Anticommutation bounds for Ising bonds with mixed axes in a field on a 9-site fragment of the face-centred cubic lattice

With Pauli matrices X, Y, Z on 9 sites, H is the sum of
3XᵢXⱼ on i–j = 2–5, 3–5, 5–7, 5–8
3ZᵢZⱼ on i–j = 1–2, 1–3, 1–5, 2–3, 2–6, 3–6, 4–7, 4–8, 5–9, 7–8, 7–9, 8–9
−2Zᵢ on every site
Bound its lowest eigenvalue E₀.

Bounds, including those on the stars' eigenvalues, are rounded outwards (lower ones down, upper ones up). Percentages come from the printed bounds.

The 25 terms alone give E₀ ≥ −16×3 − 9×2 = −66. If strings P anticommute in pairs, (Σ cP)² = Σ c². Split H into such groups, and add up their minima:
  3X₂X₅ + 3Z₁Z₂ ≥ −√18
  3X₃X₅ + 3Z₁Z₃ ≥ −√18
  3X₅X₇ + 3Z₄Z₇ ≥ −√18
  3X₅X₈ + 3Z₄Z₈ ≥ −√18
  the 17 terms left, one by one, ≥ −42
So E₀ ≥ −4×√18 − 8×3 − 9×2 ≥ −58.971.

Halving some terms between two groups does better:
  1.5X₂X₅ + 3Z₁Z₂ ≥ −√11.25
  1.5X₂X₅ + 3Z₁Z₅ ≥ −√11.25
  1.5X₃X₅ + 3Z₃Z₆ ≥ −√11.25
  1.5X₃X₅ + 3Z₅Z₉ ≥ −√11.25
  1.5X₅X₇ + 3Z₄Z₇ ≥ −√11.25
  1.5X₅X₇ + 3Z₇Z₉ ≥ −√11.25
  1.5X₅X₈ + 3Z₇Z₈ ≥ −√11.25
  1.5X₅X₈ + 3Z₈Z₉ ≥ −√11.25
  the 13 terms left, one by one, ≥ −30
So E₀ ≥ −8×√11.25 − 4×3 − 9×2 ≥ −56.833.

Or split H into stars, each with the field on a site and half of each of its bonds. Their lowest eigenvalues are at least −6.5 for {1,9}, −6.671 for {2,3,7,8}, −5 for {4,6} and −7.811 for {5}, so E₀ ≥ −57.495.

From above, take a stabilizer state with Z₂ = Z₃ = Z₅ = Z₇ = Z₈ = +1 and Z₁Z₂ = Z₂Z₆ = Z₄Z₇ = Z₅Z₉ = −1. Then Z₁Z₃ = Z₁Z₂·Z₂·Z₃ = −1, Z₁Z₅ = Z₁Z₂·Z₂·Z₅ = −1, Z₃Z₆ = Z₂Z₆·Z₂·Z₃ = −1, Z₄Z₈ = Z₄Z₇·Z₇·Z₈ = −1, Z₇Z₉ = Z₅Z₉·Z₅·Z₇ = −1, Z₈Z₉ = Z₅Z₉·Z₅·Z₈ = −1, Z₂Z₃ = Z₂·Z₃ = +1 (frustrated), Z₇Z₈ = Z₇·Z₈ = +1 (frustrated), Z₁ = Z₁Z₂·Z₂ = −1 (frustrated), Z₄ = Z₄Z₇·Z₇ = −1 (frustrated), Z₆ = Z₂Z₆·Z₂ = −1 (frustrated) and Z₉ = Z₅Z₉·Z₅ = −1 (frustrated). The other 4 terms average 0, as each anticommutes with one of these (X₂X₅ with Z₂, X₃X₅ with Z₃, X₅X₇ with Z₅, X₅X₈ with Z₅). So E₀ ≤ −10×3 − 5×2 + 4×2 + 2×3 = −26.

Diagonalization certifies −27.43268 ≤ E₀ ≤ −27.43267. Relative to that upper bound, the groups are 107% off, the stars 110% and the stabilizer state 5.2%. A moment bound minimizes ⟨H⟩ requiring only ⟨O†O⟩ ≥ 0, for O in the span of 1 and:
  the 27 single Paulis (23 moments after symmetry): E₀ ≥ −37.227, 36% off
  the 25 terms, knowing only which anticommute (Lovász): E₀ ≥ −55.540, 102% off
  the terms, with their true products (62 moments): E₀ ≥ −28.828, 5.1% off
  + all strings on a site or bond (160 moments, 0.1 s): E₀ ≥ −27.4334, 0.0027% off
  + products of touching terms (185 moments, 0.5 s): E₀ ≥ −27.4327, <0.001% off
  + products of any two terms (476 moments, 4 s): E₀ ≥ −27.4327, <0.001% off

Uncertified means of each type of term:
term | Lovász | last relaxation | a ground state
XX | −0.252 | −0.246 | −0.246
ZZ | −0.968 | −0.638 | −0.638
Z | 0.982 | 0.085 | 0.085